Casimir bounds for spins 5/2 on a square antiprism

All 8 sites have spin s = 5/2. H = Σ J Sᵢ·Sⱼ over 16 bonds:
J = 3 on 1–2, 1–4, 2–3, 3–4, 5–6, 5–8, 6–7, 7–8
J = 2 on 1–5, 1–6, 2–6, 2–7, 3–7, 3–8, 4–5, 4–8
Bound E₀, the lowest of its 1,679,616 energies, by splitting H into solvable pieces.

Bounds are rounded outwards (lower ones down, upper ones up). Gaps, the slack and its shares come from the printed numbers.

If H is a sum of pieces, E₀ is at least the sum of their lowest eigenvalues. S(A) sums the spins on the sites A, so S(A)² = Σ s(s+1) + 2Σ Sᵢ·Sⱼ. Two such spins of sizes a and b, coupled to c (written a ⊗ b → c), have S(A)·S(B) = [c(c+1) − a(a+1) − b(b+1)]/2. Images are under the 16 symmetries generated by (2 4)(5 6)(7 8), (1 2)(3 4)(5 7) and (1 5 4 8 3 7 2 6).

Minimizing each bond, E₀ ≥ −8×3×(5/2)×(5/2 + 1) − 8×2×(5/2)×(5/2 + 1) = −350. That would need S₁·S(2,4,5,6) = −4×8.75 = −35, below its minimum −27.5.

A star is a site with some of its neighbours. A linear program shares the couplings among stars:
  S₁·S(2,4,5,6) ≥ −(5/2)×(10 + 1) = −27.5 [8 images]
  0.5 S₁·S(2,4) ≥ −0.5×(5/2)×(5 + 1) = −7.5 [8 images]
Pairs in several pieces get their full J: 2×1 + 2×0.5 = 3 on 1–2; 2×1 = 2 on 1–5 (and pairs equivalent by symmetry). So E₀ ≥ −8×27.5 − 8×7.5 = −280. No weights do better: ⟨Sᵢ·Sⱼ⟩ = −7.5 on 1–2, 1–4, 2–3, 3–4, 5–6, 5–8, 6–7, 7–8; −6.25 on 1–5, 1–6, 2–6, 2–7, 3–7, 3–8, 4–5, 4–8 obeys all such inequalities at this energy. But it makes S(1,2,6)² = 26.25 + 2×(−7.5 − 2×6.25) = −13.75, below its minimum 0.75.

Adding triangles:
  S₁·S(2,4) ≥ −(5/2)×(5 + 1) = −15 [8 images]
  0.5 S(1,2,6)² ≥ 0.5×(1/2)×(3/2) = 0.375 [8 images]
Pairs in several pieces get their full J: 3×1 = 3 on 1–2; 2×1 = 2 on 1–5 (and pairs equivalent by symmetry). Subtract the squares' s(s+1) terms, 12×8.75 = 105. So E₀ ≥ −8×15 + 8×0.375 − 105 = −222. Bicliques such as S(1,3)·S(2,4) gain nothing.

S(A)², S(B)² and S(A)·S(B) commute, so mixed pieces are solvable too, bonded or not:
  0.58 S₁·S(2,4,5,6) + 0.12 S(2,4,5,6)² is least at 5/2 ⊗ 6 → 7/2: 0.58×(−17.5) + 0.12×42 = −5.11 [8 images]
  −0.24 S₁·S(3,7,8) + 0.09 S(3,7,8)² is least at 5/2 ⊗ 5/2 → 5: −0.24×6.25 + 0.09×8.75 = −0.7125 [8 images]
  0.71 S₁·S(2,4) ≥ −0.71×(5/2)×(5 + 1) = −10.65 [8 images]
Pairs in several pieces get their full J: 2×0.71 + 2×0.58 + 0.24 + 0.18 = 3 on 1–2; 2×0.24 − 2×0.24 = 0 on 1–3, 1–7; 2×0.58 + 2×0.24 + 2×0.18 = 2 on 1–5 (and pairs equivalent by symmetry). Subtract the squares' s(s+1) terms, 6×8.75 = 52.5. So E₀ ≥ −8×5.11 − 8×0.7125 − 8×10.65 − 52.5 = −184.28.

Any state's mean energy bounds E₀ from above. A collinear state with 2, 4, 5, 7 down frustrates 1–6, 2–7, 3–8, 4–5 and gives −8×18.75 − 4×12.5 + 4×12.5 = −150. In a coupled state Sᵢ acts as gᵢS(A) (projection theorem), with g = 1 at first. Joining A to B adds the energy K times the product S(A)·S(B), where K = Σ J gᵢgⱼ over the bonds between them:
  Align S(1,3) to 5: g = 1/2.
  Align S(2,4) to 5: g = 1/2.
  Align S(5,7) to 5: g = 1/2.
  Align S(6,8) to 5: g = 1/2.
  S(5,7) with S(6,8), 5 ⊗ 5 → 0: product (0 − 30 − 30)/2 = −30, K = 4×3×(1/2)×(1/2) = 3, energy −90.
  S(1,3) with S(2,4), 5 ⊗ 5 → 0: product (0 − 30 − 30)/2 = −30, K = 4×3×(1/2)×(1/2) = 3, energy −90.
So E₀ ≤ −2×90 = −180, with S = 0.

method | certified E₀ | relative gap to −181.02
16 bonds | ≥ −350.00 | 93%
+ 88 stars | ≥ −280.00 | 55%
+ 8 triangles | ≥ −222.00 | 23%
+ 10 bicliques | ≥ −222.00 | 23%
24 pieces as above | ≥ −184.28 | 1.8%
best mixed pieces found (<0.1 s) | ≥ −184.17 | 1.7%
SDP, ⟨O†O⟩ ≥ 0 for O linear in the spins (4 moments, <0.1 s) | ≥ −210.01 | 16%
SDP, O quadratic (42 moments, <0.1 s) | ≥ −181.56 | 0.30%
collinear | ≤ −150.00 | 17%
coupled | ≤ −180.00 | 0.56%
matrix-product state (80 multiplets kept, S = 0, 1 s) | ≤ −181.02 | 0

Uncertified ⟨Sᵢ·Sⱼ⟩, averaged over images, in the matrix-product state (coupled state in brackets): −7.45 (−7.50) on 1–2, −0.14 (0.00) on 1–5. The last split's slack, −181.02 + 184.28 = 3.26, divides among its pieces by how far their means in that state (from unrounded correlations) exceed their minima:
piece | mean | minimum | share with images
0.58 S₁·S(2,4,5,6) + 0.12 S(2,4,5,6)² | −4.915 | −5.11 | 48%
−0.24 S₁·S(3,7,8) + 0.09 S(3,7,8)² | −0.571 | −0.7125 | 35%
0.71 S₁·S(2,4) | −10.579 | −10.65 | 17%